Moment hierarchy for the spin-1/2 Heisenberg model on the simplex-decorated hyperoctagon lattice, J = (1, 1)

Spins 1/2 sit on the infinite hyperoctagon lattice with every site replaced by a fully connected group of sites, one for each of its bonds. Its 3D cell has twelve sites (A1 to A12), and A11(0,0,1) is A11 shifted by (0,0,1) cells. Each cell's 18 bonds form two symmetry classes:
class 1, J₁ = 1: A1–A9, A1–A11, A2–A3, A2–A4, A3–A4, A5–A7, A5–A8, A6–A10, A6–A12, A7–A8, A9–A11, A10–A12 (making triangles)
class 2, J₂ = 1: A1–A2, A3–A5, A4–A6, A7–A11(0,0,1), A8–A10(−1,0,0), A9–A12(0,1,0) (making dimers)
H = Σ J Sᵢ·Sⱼ counts each bond once, with ħ = 1. Bound the ground-state energy per site, e.

Bounds and proved ranges are rounded outwards (lower ends down, upper ends up), and a tiny safety margin can shift even round values. Gaps and percentages come from the printed numbers.

Let c₁, c₂ be the means of ⟨S·S⟩ over each class. Then e = c₁ + 0.5 c₂. Squares give a first bound. Their four-spin terms cancel by S×S = iS, and an unbonded pair is given its extreme S·S.
Let S be A1's spin, and L₁ the sum over A9, A11 and L₂ the spin of A2. For U = −2S − 0.43 L₁ − 0.47 L₂ + iS×(0.83 L₁ + L₂) and V = 1.01 + S·(0.83 L₁ + L₂),
  0 ≤ U†·U + V² = 4.0201 + 5.3139 S·L₁ + 5.96 S·L₂ + 0.701575 L₁² + 1.6492 L₁·L₂ + 0.9709 L₂².
On average S·L₁ = 2c₁, S·L₂ = c₂, L₁² = 1.5 + 2c₁, L₁·L₂ ≤ 0.5 and L₂² = 0.75, so 12.03095 c₁ + 5.96 c₂ ≥ −530019/80000.
Multiplying by 0.08312 gives e ≥ −0.55069 + R, with the remainder R = −0.00002 c₁ + 0.00461 c₂ (rounded away from zero). Since c₁ ≤ 1/4 and c₂ ≥ −3/4, R ≥ −0.00347. So e ≥ −0.5542.

Any state bounds e from above. These repeat a unit along the given cell vectors, perhaps with commuting or disjoint gates on top, so that interval arithmetic can evaluate them on the infinite lattice.
optimized unit | repeated by | e ≤
twelve unentangled spins | (1,0,0) (0,1,0) (0,0,1) | −0.25 + 10⁻⁶
twelve spins with 18 commuting gates exp(−iθSᶻSᶻ), one a bond, in local axes | (1,0,0) (0,1,0) (0,0,1) | −0.4007
one 12-site cluster | (1,0,0) (0,1,0) (0,0,1) | −0.3980
one 12-site cluster joined by three 4-site gates | (1,0,0) (0,1,0) (0,0,1) | −0.4438

The matrix ⟨P†Q⟩ over any list of operators is positive semidefinite in every state. A ground state averaged over symmetries keeps its energy, so entries can be equated under translations and 24 point operations, and many vanish or coincide by spin symmetries and time reversal. Optimizing over the remaining entries, or moments, is a semidefinite program, whose dual certificate is verified in interval arithmetic. The list is centred on A1, with 1 included, and reach is the sum of an operator's sites' distances from the centre, in bonds. For example, with A1, A9, A2 as sites 0 to 2, the matrix's real part, summed over components, includes
P \ Q | S₀ | S₁ | S₂ | iS₀×S₁ | iS₀×S₂
S₀ | 3/4 | c₁ | c₂ | −c₁ | −c₂
S₁ | c₁ | 3/4 | ⟨S₁·S₂⟩ | c₁ | 0
S₂ | c₂ | ⟨S₁·S₂⟩ | 3/4 | 0 | c₂
iS₀×S₁ | −c₁ | c₁ | 0 | 3/8 − (1/2)c₁ | (1/2)⟨S₁·S₂⟩
iS₀×S₂ | −c₂ | 0 | c₂ | (1/2)⟨S₁·S₂⟩ | 3/8 − (1/2)c₂

rung | operators added (how many) | moments | e ≥ | relative gap to −0.4438 | uncertified c₁, c₂ | seconds
1 | Sᵢ to reach 1 (4) | 3 | −0.7501 | 69% | −0.38, −0.75 | <0.1
2 | Sᵢ to reach 8 (106) | 229 | −0.7501 | 69% | −0.38, −0.75 | 0.1
3 | Sᵢ·Sⱼ on bonds to reach 10 (43) | 330 | −0.5824 | 31% | −0.25, −0.66 | 0.2
4 | Sᵢ×Sⱼ on bonds to reach 10 (43) | 531 | −0.4849 | 9.3% | −0.24, −0.50 | 0.5
5 | rank-2 SᵢSⱼ on bonds to reach 10 (43) | 531 | −0.4849 | 9.3% | −0.24, −0.50 | 0.5
6 | products of spins two steps apart to reach 5 (48) | 852 | −0.4820 | 8.6% | −0.21, −0.54 | 0.9
7 | three-spin products to reach 4 (36) | 1371 | −0.4707 | 6.1% | −0.18, −0.57 | 2
8 | Sᵢ·Sⱼ on bonds to reach 14 (95); Sᵢ×Sⱼ on bonds to reach 16 (135); rank-2 SᵢSⱼ on bonds to reach 14 (95); products of spins two steps apart to reach 9 (132); three-spin products to reach 9 (112) | 4467 | −0.4686 | 5.6% | −0.18, −0.58 | 47
Rank 2 is the symmetric traceless part of the tensor product, and pairs two steps apart get all three products. Three-spin products live on connected triples, as Sᵢ(Sⱼ·Sₖ) and Sᵢ·(Sⱼ×Sₖ). The levels of a two-arm star require c₁ + c₂ ≥ −1, but rungs 1 and 2 have −1.13 and −1.13. Rung 3 has −0.91.

Starting from rung 7's −0.4707, each group of operators is either dropped or extended by one shell, and the extensions' gains were used to choose rung 8:
operators | e ≥ if dropped | next reach (how many) | moments | e ≥ if extended
Sᵢ | −0.4736 | not run | – | –
Sᵢ·Sⱼ on bonds | −0.4708 | 11 (59) | 1465 | −0.4707
Sᵢ×Sⱼ on bonds | −0.4744 | 11 (59) | 1558 | −0.4697
rank-2 SᵢSⱼ on bonds | −0.4707 | 11 (59) | 1652 | −0.4707
products of spins two steps apart | −0.4710 | 6 (72) | 1530 | −0.4706
three-spin products | −0.4820 | 5 (40) | 1433 | −0.4706
Dropping three-spin products costs most, 0.0113 or 42% of that rung's gap. Of the extensions that were run, that of Sᵢ×Sⱼ on bonds gains most, 0.001 or 3.7% of that rung's gap. Adding Sᵢ·Sⱼ on bonds gained 0.1677 at first, but only 0.0001 of that is lost by dropping them now.

Rung 8 raises the −0.5542 worked out above to −0.4686, with a separate certificate that isn't printed. So −0.4686 ≤ e ≤ −0.4438, which is 0.1938 to 0.2186 below the unentangled state's −0.25. Diagonalizing 12 sites with periods (1,0,0) (0,1,0) (0,0,1) gives an uncertified −0.4751, which the lower bound rules out for the infinite lattice. Minimizing and maximizing a mean under rung 7 and e ≤ −0.4438 bounds it too.
symmetry-averaged mean | rung 8, uncertified | best trial state | proved range
c₁ | −0.181 | −0.138 | −0.244 to −0.090
c₂ | −0.575 | −0.612 | −0.707 to −0.401
S·S on A1–A3 (2 steps) | 0.106 | not run | 0.044 to 0.134
S·S on A1–A5 (3 steps) | −0.118 | not run | −0.196 to 0.060
S·S on A1–A8(0,0,−1) (3 steps) | −0.028 | not run | −0.278 to 0.204
S·S on A1–A8 (4 steps) | 0.034 | not run | −0.193 to 0.248
S·S on A1–A7 (4 steps) | 0.038 | not run | not run

At other values of J₂, rung 7 and a state with commuting gates, its repeating unit and angles chosen afresh for each row, give these bounds, beside the rung's uncertified means:
J₂ | e ≥ | e ≤ | relative gap | c₁ | c₂ | S·S on A1–A3
0.25 | −0.2941 | −0.2676 | 9.9% | −0.25 | −0.38 | 0.07
0.5 | −0.3445 | −0.3124 | 10% | −0.24 | −0.44 | 0.09
0.75 | −0.4033 | −0.3462 | 16% | −0.21 | −0.51 | 0.10
1.25 | −0.5457 | −0.4744 | 15% | −0.15 | −0.63 | 0.10
1.5 | −0.6263 | −0.5624 | 11% | −0.13 | −0.66 | 0.10
2 | −0.7974 | −0.7499 | 6.3% | −0.10 | −0.70 | 0.08